4-state Potts model on the Shastry–Sutherland lattice, with J₁, J₂, J₃ and J₅

The infinite Shastry–Sutherland lattice has sites (1,−2), (−2,−1), (2,1), (−1,2), repeated with periods (6,0) and (0,6), with metric R² = x² + y². Each site has one of 4 colours s, and H = Σ J δ(sᵢ, sⱼ), counting each pair once, with couplings labelled by symmetry class.

class | R² | example | pairs per site
1 | 8 | (4,−1) to (2,1) | 1/2
2 | 10 | (2,1) to (−1,2) | 2
3 | 20 | (−2,−1) to (2,1) | 1
5 | 34 | (1,−2) to (−4,1) | 2

Bound the ground-state energy per site, E₀, for (J₁, J₂, J₃, J₅) = (20, −16, 4, 1), (−10, −10, 8, 9), (3, −1, −1, 1), (3, −2, 1, 1), (4, 2, −1, −1) and (12, −6, −8, 1).

With spatial averages P = ⟨δ(sᵢ, sⱼ)⟩, the energy per site is E = (1/2)J₁P₁ + 2J₂P₂ + J₃P₃ + 2J₅P₅. An inequality that holds in every state of a small cluster can be averaged over all the cluster's symmetry images. That makes it a linear constraint on these moments in any configuration, periodic or not. Below, a, b, c, … are the values on a cluster's sites, in order, and brackets give the classes of their pairs. Each step adds a constraint that the last optimum violates, and minimizes E again. The steps were picked from a wider search, with the final certificate known.

For (20, −16, 4, 1), E = 10P₁ − 32P₂ + 4P₃ + 2P₅. Term by term, E ≥ −32 at the moments (P₁, P₂, P₃, P₅) = (0, 1, 0, 0).
On the triangle a (2,1), b (−1,2), c (1,4) [bc in class 1; ab, ac in 2], weights −1, 1, 1 give ⟨Σ N²⟩ = 3 + 2P₁ − 4P₂ ≥ 1, or L₁ = 1 + P₁ − 2P₂ ≥ 0. Here N is the total weight of the sites of one colour, and 4 integers with a given sum have the least Σ N² when as equal as possible. It was −1 at the last optimum; now linear programming gives E ≥ −22 at (1, 1, 0, 0).
On the right triangle a (1,−2), b (2,1), c (−1,2) [ab, bc in 2; ac in 3], weights 1, −1, 1 give ⟨Σ N²⟩ = 3 − 4P₂ + 2P₃ ≥ 1, or L₂ = 1 − 2P₂ + P₃ ≥ 0. It was −1; now E ≥ −18 at (1, 1, 1, 0).
On (−2,−1), (2,1), (1,4) [bc in 2; ab in 3; ac in 5], weights 1, −1, 1 give ⟨Σ N²⟩ = 3 − 2P₂ − 2P₃ + 2P₅ ≥ 1, or L₃ = 1 − P₂ − P₃ + P₅ ≥ 0. It was −1; now E ≥ −50/3 at (1/3, 2/3, 1/3, 0).
On a (4,−1), b (2,1), c (−1,2), d (1,4) [ab, cd in 1; bc, bd in 2; ac, ad in 5], weights 1, −1, 1, 1 give ⟨Σ N²⟩ = 4 − 4P₂ + 4P₅ ≥ 1+1, or L₄ = 1 − 2P₂ + 2P₅ ≥ 0. It was −1/3; now E ≥ −33/2 at (1/2, 3/4, 1/2, 1/4).
The certificate is E + 33/2 = 10L₁ + 5L₂ + L₃ + (1/2)L₄, in which no term is negative. From above, a search of periodic cells suggests colour 1 where y ≡ 1, 2, 10, 11 mod 12; otherwise colour 2 (8-site cell). Per cell 2 of 4, 12 of 16, 4 of 8 and 4 of 16 pairs are alike, which matches the optimum, so E₀ = −33/2.
Relative to the ordering energy (a uniformly random configuration’s energy minus this one’s), −4 + 33/2 = 25/2, the gap went 124%, 44%, 12%, 1.3%, 0, and dropping one constraint reopens it to 76% (L₁), 36% (L₂), 4.0% (L₃) or 1.3% (L₄). For general couplings the multipliers are J₁/2 on L₁, (−J₁ − 2J₂ − 2J₅)/2 on L₂, (−J₁ − 2J₂ − 2J₃ − 2J₅)/2 on L₃ and (J₁ + 2J₂ + 2J₃ + 6J₅)/4 on L₄. Varying J₂ alone, the proof holds for −17 ≤ J₂ ≤ −15. Below −17 the structure is beaten by colour 1 everywhere, with moments (1, 1, 1, 1). Above −15 it is beaten by colour 1 where y ≡ 4, 5 mod 12; colour 2 for 1, 2; colour 3 for 10, 11; otherwise colour 4 (8-site cell), with moments (0, 1/2, 0, 0).

For (−10, −10, 8, 9), E = −5P₁ − 20P₂ + 8P₃ + 18P₅. With L₁ to L₄, E ≥ −15 at (1, 1/2, 0, 0).
On (4,−1), (2,1), (−1,2) [ab in 1; bc in 2; ac in 5], weights 1, −1, 1 give ⟨Σ N²⟩ = 3 − 2P₁ − 2P₂ + 2P₅ ≥ 1, or L₅ = 1 − P₁ − P₂ + P₅ ≥ 0. It was −1/2; now E ≥ −25/2 at (1/2, 1/2, 0, 0).
The certificate is E + 25/2 = (15/2)L₂ + 5L₅ + (1/2)P₃ + 13P₅. Take colour 1 where x − y ≡ 0, 4, 5 mod 9; colour 2 for 1, 2, 6; otherwise colour 3 (12-site cell). Per cell 3 of 6, 12 of 24, 0 of 12 and 0 of 24 pairs are alike, which matches the optimum, so E₀ = −25/2.
Relative to the ordering energy, 1/4 + 25/2 = 51/4, the gap went 20%, 0, and dropping one constraint reopens it to 3.9% (L₂) or 20% (L₅). As P₁ = 1/2 + (1/2)L₂ − L₅ − (1/2)P₃ + P₅, any configuration within ε of E₀ has 1/2 − ε ≤ P₁ ≤ 1/2 + (1/13)ε.

For (3, −1, −1, 1), E = (3/2)P₁ − 2P₂ − P₃ + 2P₅. With L₁ to L₅, E ≥ −3/2 at (0, 1/2, 1/2, 0).
The certificate is E + 3/2 = (1/2)L₁ + L₃ + P₁ + P₅. Take colour 1 at (1,−2), (−2,−1), (2,1), (−1,2); colour 2 at (7,−2), (4,−1), (−4,1), (5,2); colour 3 at (5,−4), (7,4), (4,5), (−4,7); otherwise colour 4, with periods (12,0), (0,12) (16-site cell). Per cell 0 of 8, 16 of 32, 8 of 16 and 0 of 32 pairs are alike, which matches the optimum, so E₀ = −3/2.
Relative to the ordering energy, 1/8 + 3/2 = 13/8, dropping one constraint reopens the gap to 31% (L₃). Dropping just L₁ costs nothing. The simpler choice of colour 1 at (1,−2), (−1,2); colour 2 at (−2,−1), (2,1); colour 3 at (5,2), (1,4); otherwise colour 4, with periods (6,6), (6,−6) (8-site cell) has moments (0, 0, 1, 0), so the certificate's nonzero term is L₁ = 1, and it lies (1/2)·1 = 1/2 above the lower bound.

For (3, −2, 1, 1), E = (3/2)P₁ − 4P₂ + P₃ + 2P₅. With L₁ to L₅, E ≥ −2 at (0, 1/2, 0, 0).
The certificate is E + 2 = (3/2)L₁ + (1/2)L₂ + (1/2)P₃ + 2P₅. Take colour 1 where y ≡ 4, 5 mod 12; colour 2 for 1, 2; colour 3 for 10, 11; otherwise colour 4 (8-site cell). Per cell 0 of 4, 8 of 16, 0 of 8 and 0 of 16 pairs are alike, which matches the optimum, so E₀ = −2.
For general couplings the multipliers are J₁/2 on L₁, (−J₁ − 2J₂)/2 on L₂, (J₁ + 2J₂ + 2J₃)/2 on P₃ and 2J₅ on P₅. Varying J₃ alone, the proof holds for J₃ ≥ 1/2.

For (4, 2, −1, −1), E = 2P₁ + 4P₂ − P₃ − 2P₅. With L₁ to L₅, E ≥ −3 at (0, 0, 1, 1).
On the sites of L₃, weights −1, 1, 1 give ⟨Σ N²⟩ = 3 + 2P₂ − 2P₃ − 2P₅ ≥ 1, or L₆ = 1 + P₂ − P₃ − P₅ ≥ 0. It was −1; now E ≥ −2 at (0, 0, 0, 1).
On (4,−1), (−1,2), (1,4) [bc in 1; ab, ac in 5], weights −1, 1, 1 give ⟨Σ N²⟩ = 3 + 2P₁ − 4P₅ ≥ 1, or L₇ = 1 + P₁ − 2P₅ ≥ 0. It was −1; now E ≥ −3/2 at (0, 0, 1/2, 1/2).
The certificate is E + 3/2 = L₆ + (1/2)L₇ + (3/2)P₁ + 3P₂. Take colour 1 where y ≡ 1, 5 mod 9; colour 2 for 2, 7; otherwise colour 3 (12-site cell). Per cell 0 of 6, 0 of 24, 6 of 12 and 12 of 24 pairs are alike, which matches the optimum, so E₀ = −3/2.
Relative to the ordering energy, 3/4 + 3/2 = 9/4, the gap went 67%, 22%, 0, and dropping one constraint reopens it to 22% (L₆) or 22% (L₇). As P₅ = 1/2 − (1/2)L₇ + (1/2)P₁, any configuration within ε of E₀ has 1/2 − ε ≤ P₅ ≤ 1/2 + (1/3)ε.

For (12, −6, −8, 1), E = 6P₁ − 12P₂ − 8P₃ + 2P₅. With L₁ to L₇, E ≥ −13 at (0, 1/2, 1, 1/2).
The certificate is E + 13 = 5L₁ + 2L₃ + P₁ + 6(1 − P₃). Take colour 1 where 3x − y ≡ 1, 11 mod 12; otherwise colour 2 (8-site cell). Per cell 0 of 4, 8 of 16, 8 of 8 and 8 of 16 pairs are alike, which matches the optimum, so E₀ = −13.
Relative to the ordering energy, −3 + 13 = 10, dropping one constraint reopens the gap to 13% (L₁) or 10% (L₃). The simpler choice of colour 1 everywhere has moments (1, 1, 1, 1), so the certificate's nonzero term is P₁ = 1, and it lies 1 above the lower bound.

The searches whose results were kept took 0.1 s.